Casimir bounds for Fe₁₃ as a centred cuboctahedron

All 13 sites are Fe³⁺ (s = 5/2). H = Σ J Sᵢ·Sⱼ over 36 bonds (model values, cm⁻¹):
J = 60 on 1–13, 2–13, 3–13, 4–13, 5–13, 6–13, 7–13, 8–13, 9–13, 10–13, 11–13, 12–13
J = 20 on the path 1–2–…–12, 1–3, 1–6, 1–7, 2–8, 2–9, 3–5, 4–9, 4–10, 5–11, 6–11, 7–12, 8–12, 10–12
Bound E₀, the lowest of its 1.3×10¹⁰ energies, by splitting H into solvable pieces.

Bounds are rounded outwards (lower ones down, upper ones up). Gaps, the slack and its shares come from the printed numbers.

If H is a sum of pieces, E₀ is at least the sum of their lowest eigenvalues. S(A) sums the spins on the sites A, so S(A)² = Σ s(s+1) + 2Σ Sᵢ·Sⱼ. Two such spins of sizes a and b, coupled to c (written a ⊗ b → c), have S(A)·S(B) = [c(c+1) − a(a+1) − b(b+1)]/2. Images are under the 48 symmetries generated by (1 2)(4 5)(6 9)(7 8)(10 11), (2 3)(4 9)(5 8)(6 7)(11 12) and (1 6 11 10 9 2)(3 7 5 12 4 8).

Minimizing each bond, E₀ ≥ −24×20×(5/2)×(5/2 + 1) − 12×60×(5/2)×(5/2 + 1) = −10500. That would need S₁₃·S(1…12) = −12×8.75 = −105, below its minimum −77.5.

A star is a site with some of its neighbours. A linear program shares the couplings among stars:
  50 S₁₃·S(1…12) ≥ −50×(5/2)×(30 + 1) = −3875
  10 S₁·S(2,3,6,7,13) ≥ −10×(5/2)×(25/2 + 1) = −337.5 [12 images]
Pairs in several pieces get their full J: 2×10 = 20 on 1–2; 50 + 10 = 60 on 1–13 (and pairs equivalent by symmetry). So E₀ ≥ −3875 − 12×337.5 = −7925. No weights do better: ⟨Sᵢ·Sⱼ⟩ = −655/96 on 1–2; −155/24 on 1–13 (and images) obeys all such inequalities at this energy. But it makes S(1,2,3,13)² = 35 + 2×(−3×655/96 − 3×155/24) = −44.6875, below its minimum 0.

Adding triangles and tetrahedra:
  20 S₁₃·S(1…12) ≥ −20×(5/2)×(30 + 1) = −1550
  10 S(1,2,3,13)² ≥ 0 [8 images]
Pairs in several pieces get their full J: 3×20 = 60 on 1–13 (and pairs equivalent by symmetry). Subtract the squares' s(s+1) terms, 320×8.75 = 2800. So E₀ ≥ −1550 − 2800 = −4350. Bicliques such as S(1,13)·S(2,3,6,7) gain nothing.

S(A)², S(B)² and S(A)·S(B) commute, so mixed pieces are solvable too, bonded or not:
  60 S₁₃·S(1…12) + (60/11) S(1…12)² is least at 5/2 ⊗ 13 → 21/2: 60×(−35) + (60/11)×182 = −12180/11
  −(60/11) S(1,2,3)·S(4,9,10) + (80/33) S(1,2,3)² + (80/33) S(4,9,10)² is least at 15/2 ⊗ 15/2 → 15: −(60/11)×(225/4) + (80/33)×(255/4) + (80/33)×(255/4) = 25/11 [12 images]
Pairs in several pieces get their full J: 120/11 + 3×160/33 − 60/11 = 20 on 1–2; 120/11 − 2×60/11 = 0 on 1–4, 1–5, 1–10 (and pairs equivalent by symmetry). Subtract the squares' s(s+1) terms, 240×(35/4) = 2100. So E₀ ≥ −12180/11 + 12×25/11 − 2100 = −3180.

Any state's mean energy bounds E₀ from above. A collinear state with 2, 3, 4, 6, 7, 8, 10, 11 down frustrates 1–13, 2–3, 2–8, 3–4, 4–10, 5–13, 6–7, 6–11, 7–8, 9–13, 10–11, 12–13 and gives −8×375 − 16×125 + 8×125 + 4×375 = −2500. In a coupled state Sᵢ acts as gᵢS(A) (projection theorem), with g = 1 at first. Joining A to B adds the energy K times the product S(A)·S(B), where K = Σ J gᵢgⱼ over the bonds between them:
  Align S(1,5,8,10) to 10: g = 1/4.
  Align S(2,4) to 5: g = 1/2.
  Align S(3,9) to 5: g = 1/2.
  Align S(6,12) to 5: g = 1/2.
  Align S(7,11) to 5: g = 1/2.
  S(2,4) with S(3,9), 5 ⊗ 5 → 2: product (6 − 30 − 30)/2 = −27, K = 4×20×(1/2)×(1/2) = 20, energy −540; g scales by 1/2 and 1/2.
  S(6,12) with S(7,11), 5 ⊗ 5 → 2: product (6 − 30 − 30)/2 = −27, K = 4×20×(1/2)×(1/2) = 20, energy −540; g scales by 1/2 and 1/2.
  S(2,3,4,9) with S(6,7,11,12), 2 ⊗ 2 → 4: product (20 − 6 − 6)/2 = 4, K = 0, energy 0; g scales by 1/2 and 1/2.
  S(1,5,8,10) with S(2,3,4,6,7,9,11,12), 10 ⊗ 4 → 14: product (210 − 110 − 20)/2 = 40, K = 16×20×(1/8)×(1/4) = 10, energy 400; g scales by (110 + 40)/210 = 5/7 and 2/7.
  S(1…12) with S₁₃, 14 ⊗ 5/2 → 23/2: product (143.75 − 210 − 8.75)/2 = −37.5, K = 4×60×(5/28) + 8×60×(1/28) = 60, energy −2250.
So E₀ ≤ −2×540 + 400 − 2250 = −2930, with S = 23/2.

method | certified E₀ | relative gap to −2956.6
36 bonds | ≥ −10500.0 | 255%
+ 4395 stars | ≥ −7925.0 | 168%
+ 40 triangles and tetrahedra | ≥ −4350.0 | 47%
+ 150 bicliques | ≥ −4350.0 | 47%
13 pieces as above | ≥ −3180.0 | 7.6%
SDP, ⟨O†O⟩ ≥ 0 for O linear in the spins (5 moments, <0.1 s) | ≥ −3675.1 | 24%
SDP, O quadratic (101 moments, 0.4 s) | ≥ −3022.0 | 2.2%
collinear | ≤ −2500.0 | 15%
coupled | ≤ −2930.0 | 0.90%
matrix-product state (80 multiplets kept, S = 23/2, 22 s) | ≤ −2956.6 | 0

Uncertified ⟨Sᵢ·Sⱼ⟩, averaged over images, in the matrix-product state (coupled state in brackets): −1.47 (−1.42) on 1–2, −3.12 (−3.13) on 1–13. The last split's slack, −2956.6 + 3180 = 223.4, divides among its pieces by how far their means in that state (from unrounded correlations) exceed their minima:
piece | mean | minimum | share with images
−(60/11) S(1,2,3)·S(4,9,10) + (80/33) S(1,2,3)² + (80/33) S(4,9,10)² | 20.6 | 25/11 | 98%
60 S₁₃·S(1…12) + (60/11) S(1…12)² | −1103.9 | −12180/11 | 2%